A renormalized lower bound for the spin-1 XXZ chain with rhombic anisotropy

Each site n ∈ ℤ has a spin Sₙ of length 1 (ħ = 1), and

H = Σₙ [SˣₙSˣₙ₊₁ + SʸₙSʸₙ₊₁ + 0.5 SᶻₙSᶻₙ₊₁ − 0.5 [(Sˣₙ)² − (Sʸₙ)²]].

Bound the ground-state energy per site, e, by consistent marginals that a matrix-product tensor compresses.

Bounds are rounded outwards (lower ones down, upper ones up). Gaps come from the printed numbers.

Turning every second spin by π about y makes the summand −SˣₙSˣₙ₊₁ + SʸₙSʸₙ₊₁ − 0.5 [SᶻₙSᶻₙ₊₁ + (Sˣₙ)²] + 0.5 (Sʸₙ)², and all below is in that frame. Take the matrix-product state with A(+) = [[7, −4], [−4, 1]], A(0) = [[9, 0], [0, −3]] and A(−) = [[7, 4], [4, 1]]. On the entries 11, 12, 22 of a symmetric M, its transfer map M → ΣAMAᵀ is [[179, 0, 32], [0, 19, 0], [32, 0, 11]], with leading eigenvalue 95 + 4√505 ≈ 184.89. Contracting with the fixed point [[0.845, 0], [0, 0.155]] (shown rounded) on both sides gives ⟨SˣₙSˣₙ₊₁⟩ = 0.89850, ⟨SʸₙSʸₙ₊₁⟩ = −0.16523, ⟨SᶻₙSᶻₙ₊₁⟩ = 0.18692, ⟨(Sˣₙ)²⟩ = 0.93839 and ⟨(Sʸₙ)²⟩ = 0.48696, so e ≤ −1.3829. Bond dimension χ = 48 gives e ≤ −1.3885. The best product state found has −1.2656, which puts the correlation energy at about 0.1229. Gaps to −1.3885, in brackets below, are fractions of that.

Minimizing the energy over density matrices of a window whose left and right marginals agree gives e ≥ −1.753 on 2 sites (297%), −1.428 on 3 (32%), −1.416 on 4 (22%) and −1.3941 on 5 (4.6%), the last in 2 s.

Beyond four sites, keep only ω = (1⊗W⊗1)ρ(1⊗W⊗1)ᵀ, of side 9χ², where W sends the inner spins to the product of their matrices: ++ → [[65, −32], [−32, 17]], +0 → [[63, 12], [−36, −3]], +− → [[33, 24], [−24, −15]], 0+ → [[63, −36], [12, −3]], 00 → [[81, 0], [0, 9]], 0− → [[63, 36], [−12, −3]], −+ → [[33, −24], [24, −15]], −0 → [[63, −12], [36, −3]], −− → [[65, 32], [32, 17]], and so on. If R and L multiply in one more spin's matrix on the right and on the left, the next length's ω′ ⪰ 0 has tr_right ω′ = (1⊗R)ω(1⊗R)ᵀ and tr_left ω′ = (L⊗1)ω(L⊗1)ᵀ. The state is also averaged over the rotation by π about z and the rotation by π about x, which the four-site ρ must respect. The true state meets all these conditions whatever the tensor, so each entry below is a lower bound on e. A column ends when it stalls, closes the gap or grows costly.

sites | side of ρ | the tensor above | a χ = 3 tensor with energy −1.3881
6 | 729 | −1.3930 (3.7%), 0.3 s | −1.3925 (3.3%), 3 s
8 | 6561 | −1.3915 (2.4%), 0.5 s | −1.3901 (1.3%), 6 s
12 | 3¹² | −1.3913 (2.3%), 1 s | −1.3899 (1.1%), 12 s
16 | 3¹⁶ | −1.3913 (2.3%), 2 s | −1.3899 (1.1%), 19 s

Compression leaves a gap of 0.0014 at best in this table, 4.0 times smaller than the 0.0056 of five full sites. A random χ = 2 tensor gives −1.399 (8.5%) on 12 sites. Altogether −1.3899 ≤ e ≤ −1.3885. The lower bound comes from the table's entry for 16 sites and χ = 3, and the upper from the state with χ = 48, by separate certificates that are not printed.

uncertified mean, in the turned frame | optimum on 16 sites, χ = 3 | a trial state of large χ
SˣₙSˣₙ₊₁ | 0.8949 | 0.8997
SʸₙSʸₙ₊₁ | −0.1749 | −0.1686
SᶻₙSᶻₙ₊₁ | 0.1934 | 0.1880
(Sˣₙ)² | 0.9380 | 0.9411
(Sʸₙ)² | 0.4913 | 0.4886